Where Temple's bound loses for ¹Σg⁺, ³Σu⁺ and ¹Σu⁺ in He₃⁴⁺ (line, R = 0.8 bohr)

Two electrons move in the continuum around fixed nuclei: He(1), He(2) and He(3) lie on a line in that order, with spacing R, where R = 0.8. In atomic units Ĥ = h₁ + h₂ + 1/r₁₂, with h = −∇²/2 − 2/r_He(1) − 2/r_He(2) − 2/r_He(3). Energies omit the nuclear repulsion, 2·4/0.8 + 4/1.6 = 12.5. The point group is D∞h, of whose rotations about the z axis only multiples of 45° are used to sort the states. In each of the sectors ¹Σg⁺ (totally symmetric), ³Σu⁺ (transforming like z) and ¹Σu⁺, the levels are E₀ ≤ E₁ ≤ …, with each multiplet counted once. How is a trial function's residual spread over kinetic energy, and what does weighting it gain?

Bounds are rounded outwards (lower ones and ρ down, upper ones up), and gaps and percentages come from the printed numbers. Gaps, w and w·m are rounded up, and shares of ‖r‖² down.

Certified lower bounds on the levels of h include −6.947 (1σg), −5.021 (1σu), −3.137 (2σg) and −1.994 (2σu). Their sums bound the levels of Ĥ, as the repulsion is positive. Bazley's projection, 1/r₁₂ ≥ (Q r₁₂ Q)⁻¹ with Q spanned by the pairs of 43 orbitals, restores part of it:

sector | some low configurations without repulsion | Bazley's E₀ ≥ | Bazley's E₁ ≥
¹Σg⁺ | (1σg)² −13.894, 1σg 2σg −10.084, (1σu)² −10.042 | −12.596 | −9.258
³Σu⁺ | 1σg 1σu −11.968, 1σg 2σu −8.941, 1σu 2σg −8.158 | −11.148 | −8.458
¹Σu⁺ | 1σg 1σu −11.968, 1σg 2σu −8.941, 1σu 2σg −8.158 | −10.705 | −8.424

For a normalized ψ of K symmetrized correlated Gaussians, λ = ⟨Ĥ⟩ is an upper bound and r = (Ĥ − λ)ψ is the residual. If λ < ρ ≤ E₁, then (Ĥ − E₀)(Ĥ − ρ) ≥ 0, which gives Temple's E₀ ≥ λ − ‖r‖²/(ρ − λ). Even with half its kinetic energy, h is certified to stay above −9.4. So with T the electrons' kinetic energy and any s > 0, Ĥ + c ≥ (T + s)/2 for c = 18.8 + s/2. Dividing the product by Ĥ + c discounts the residual's short wavelengths, and gives the weighted bound E₀ ≥ λ − μ(ρ + c)/(ρ − λ) for a certified μ ≥ 2⟨r|(T + s)⁻¹|r⟩. Both norms are rounded up far enough to cover the rounding of λ.

Both norms come from m(t) = ⟨r|exp(−tT)|r⟩, in which kinetic energies above about 1/t are damped: ‖r‖² = m(0), and μ must be at least 2∫exp(−st)m(t)dt over t > 0. That integrand is convex, so trapezoids overestimate it, and any μ ≥ Σ w·m will do. The weight w is exp(−st) times the lengths of the intervals beside t, with 2/s for the unbounded one. Each sector's first table has m for several bases, and that sum for the largest, all rounded up. Its second compares some smaller bases' gaps with their error, estimated by the height δ of their λ above the best one.

¹Σg⁺ has ρ = −9.258, s = 5 and c = 21.3:

t | m, K = 16 | m, K = 64 | m, K = 256 | w | w·m
0 | 4.48 | 0.764 | 0.105 | 1.00×10⁻⁶ | 1.05×10⁻⁷
1×10⁻⁶ | not computed | not computed | 0.00461 | 5.00×10⁻⁶ | 2.31×10⁻⁸
5×10⁻⁶ | not computed | not computed | 0.00130 | 1.90×10⁻⁵ | 2.47×10⁻⁸
2×10⁻⁵ | not computed | 0.0989 | 0.000485 | 9.50×10⁻⁵ | 4.61×10⁻⁸
0.0001 | 2.10 | 0.0324 | 0.000172 | 0.000480 | 8.26×10⁻⁸
0.0005 | 0.799 | 0.00988 | 6.11×10⁻⁵ | 0.00190 | 1.17×10⁻⁷
0.002 | 0.267 | 0.00329 | 2.55×10⁻⁵ | 0.00941 | 2.40×10⁻⁷
0.01 | 0.0734 | 0.000624 | 6.72×10⁻⁶ | 0.0457 | 3.08×10⁻⁷
0.05 | 0.0104 | 7.01×10⁻⁵ | 8.29×10⁻⁷ | 0.148 | 1.23×10⁻⁷
0.2 | 0.00148 | 7.87×10⁻⁶ | 6.48×10⁻⁸ | 0.203 | 1.32×10⁻⁸

The sum is at most 1.09×10⁻⁶. With μ = 1.09×10⁻⁶ and λ = −12.53244715 the gap is 1.09×10⁻⁶·12.042/3.27444715 ≤ 0.00000401, against Temple's 0.105/3.27444715 ≤ 0.0321. So E₀ ∈ [−12.53245116, −12.53244715].

K | λ | δ | ‖r‖² | μ | Temple gap/δ | weighted gap/δ
4 | −12.458 | 0.0744 | 11.2 | 0.151 | 47 | 7.6
8 | −12.510 | 0.0224 | 7.79 | 0.0482 | 107 | 8.0
16 | −12.5279 | 0.00455 | 4.48 | 0.0107 | 301 | 8.7
32 | −12.53192 | 0.000527 | 1.90 | 0.00142 | 1101 | 9.9
64 | −12.532400 | 4.72×10⁻⁵ | 0.764 | 0.000131 | 4943 | 10

³Σu⁺ has ρ = −8.458, s = 5 and c = 21.3:

t | m, K = 16 | m, K = 64 | m, K = 256 | w | w·m
0 | 3.29 | 0.508 | 0.0961 | 1.00×10⁻⁶ | 9.61×10⁻⁸
1×10⁻⁶ | not computed | not computed | 0.00318 | 5.00×10⁻⁶ | 1.59×10⁻⁸
5×10⁻⁶ | not computed | not computed | 0.000864 | 1.90×10⁻⁵ | 1.65×10⁻⁸
2×10⁻⁵ | not computed | 0.0443 | 0.000323 | 9.50×10⁻⁵ | 3.07×10⁻⁸
0.0001 | 1.24 | 0.0150 | 0.000117 | 0.000480 | 5.62×10⁻⁸
0.0005 | 0.503 | 0.00476 | 4.93×10⁻⁵ | 0.00190 | 9.37×10⁻⁸
0.002 | 0.201 | 0.00181 | 2.21×10⁻⁵ | 0.00941 | 2.08×10⁻⁷
0.01 | 0.0593 | 0.000448 | 6.44×10⁻⁶ | 0.0457 | 2.95×10⁻⁷
0.05 | 0.0112 | 5.63×10⁻⁵ | 8.22×10⁻⁷ | 0.148 | 1.22×10⁻⁷
0.2 | 0.00133 | 6.50×10⁻⁶ | 6.69×10⁻⁸ | 0.203 | 1.36×10⁻⁸

The sum is at most 9.48×10⁻⁷. With μ = 9.48×10⁻⁷ and λ = −11.13766760 the gap is 9.48×10⁻⁷·12.842/2.67966760 ≤ 0.00000455, against Temple's 0.0961/2.67966760 ≤ 0.0359. So E₀ ∈ [−11.13767215, −11.13766760].

K | λ | δ | ‖r‖² | μ | Temple gap/δ | weighted gap/δ
4 | −11.065 | 0.0727 | 10.8 | 0.138 | 57 | 9.4
8 | −11.117 | 0.0207 | 7.40 | 0.0430 | 134 | 10
16 | −11.1339 | 0.00377 | 3.29 | 0.00842 | 326 | 11
32 | −11.13720 | 0.000468 | 1.51 | 0.00117 | 1204 | 12
64 | −11.137640 | 2.76×10⁻⁵ | 0.508 | 7.79×10⁻⁵ | 6869 | 14

¹Σu⁺ has ρ = −8.424, s = 5 and c = 21.3:

t | m, K = 16 | m, K = 64 | m, K = 256 | w | w·m
0 | 4.32 | 0.765 | 0.110 | 1.00×10⁻⁶ | 1.10×10⁻⁷
1×10⁻⁶ | not computed | not computed | 0.00614 | 5.00×10⁻⁶ | 3.07×10⁻⁸
5×10⁻⁶ | not computed | not computed | 0.00168 | 1.90×10⁻⁵ | 3.20×10⁻⁸
2×10⁻⁵ | not computed | 0.122 | 0.000602 | 9.50×10⁻⁵ | 5.72×10⁻⁸
0.0001 | 2.06 | 0.0406 | 0.000214 | 0.000480 | 1.03×10⁻⁷
0.0005 | 0.833 | 0.0112 | 8.02×10⁻⁵ | 0.00190 | 1.53×10⁻⁷
0.002 | 0.304 | 0.00368 | 3.41×10⁻⁵ | 0.00941 | 3.21×10⁻⁷
0.01 | 0.0882 | 0.000979 | 9.10×10⁻⁶ | 0.0457 | 4.16×10⁻⁷
0.05 | 0.0154 | 0.000136 | 1.12×10⁻⁶ | 0.148 | 1.66×10⁻⁷
0.2 | 0.00207 | 1.46×10⁻⁵ | 1.01×10⁻⁷ | 0.203 | 2.06×10⁻⁸

The sum is at most 1.41×10⁻⁶. With μ = 1.41×10⁻⁶ and λ = −10.63529227 the gap is 1.41×10⁻⁶·12.876/2.21129227 ≤ 0.00000822, against Temple's 0.110/2.21129227 ≤ 0.0498. So E₀ ∈ [−10.63530049, −10.63529227].

K | λ | δ | ‖r‖² | μ | Temple gap/δ | weighted gap/δ
2 | −10.303 | 0.332 | 15.3 | 0.529 | 25 | 11
4 | −10.537 | 0.0983 | 11.5 | 0.185 | 55 | 11
8 | −10.605 | 0.0303 | 6.98 | 0.0576 | 106 | 11
16 | −10.6296 | 0.00569 | 4.32 | 0.0127 | 344 | 13
64 | −10.635229 | 6.33×10⁻⁵ | 0.765 | 0.000171 | 5465 | 16

At most 2.72 m(t) of ‖r‖² can lie at kinetic energies T < 1/t, so the rest lies higher. That share is shown for the largest basis, using a lower bound on its ‖r‖². The table also gives the factors by which the error and the two norms fall as K grows, and the enclosure's width relative to the ionization energy (the ion's ground energy, from a separate trial function, less this level's upper bound: −6.946 + 12.532 = 5.586 for ¹Σg⁺, −6.946 + 11.137 = 4.191 for ³Σu⁺, −6.946 + 10.635 = 3.689 for ¹Σu⁺).

sector | share of ‖r‖² | K | δ falls by | μ by | ‖r‖² by | width | seconds for the largest basis
¹Σg⁺ | 1 − 2.72·0.00461/0.104 ≥ 87% at T > 1000000 | 16 → 64 | 96 | 82 | 5.9 | 0.000072% | 82
³Σu⁺ | 1 − 2.72·0.00318/0.0958 ≥ 90% at T > 1000000 | 16 → 64 | 137 | 108 | 6.5 | 0.00011% | 83
¹Σu⁺ | 1 − 2.72·0.00614/0.109 ≥ 84% at T > 1000000 | 8 → 64 | 479 | 337 | 9.1 | 0.00022% | 84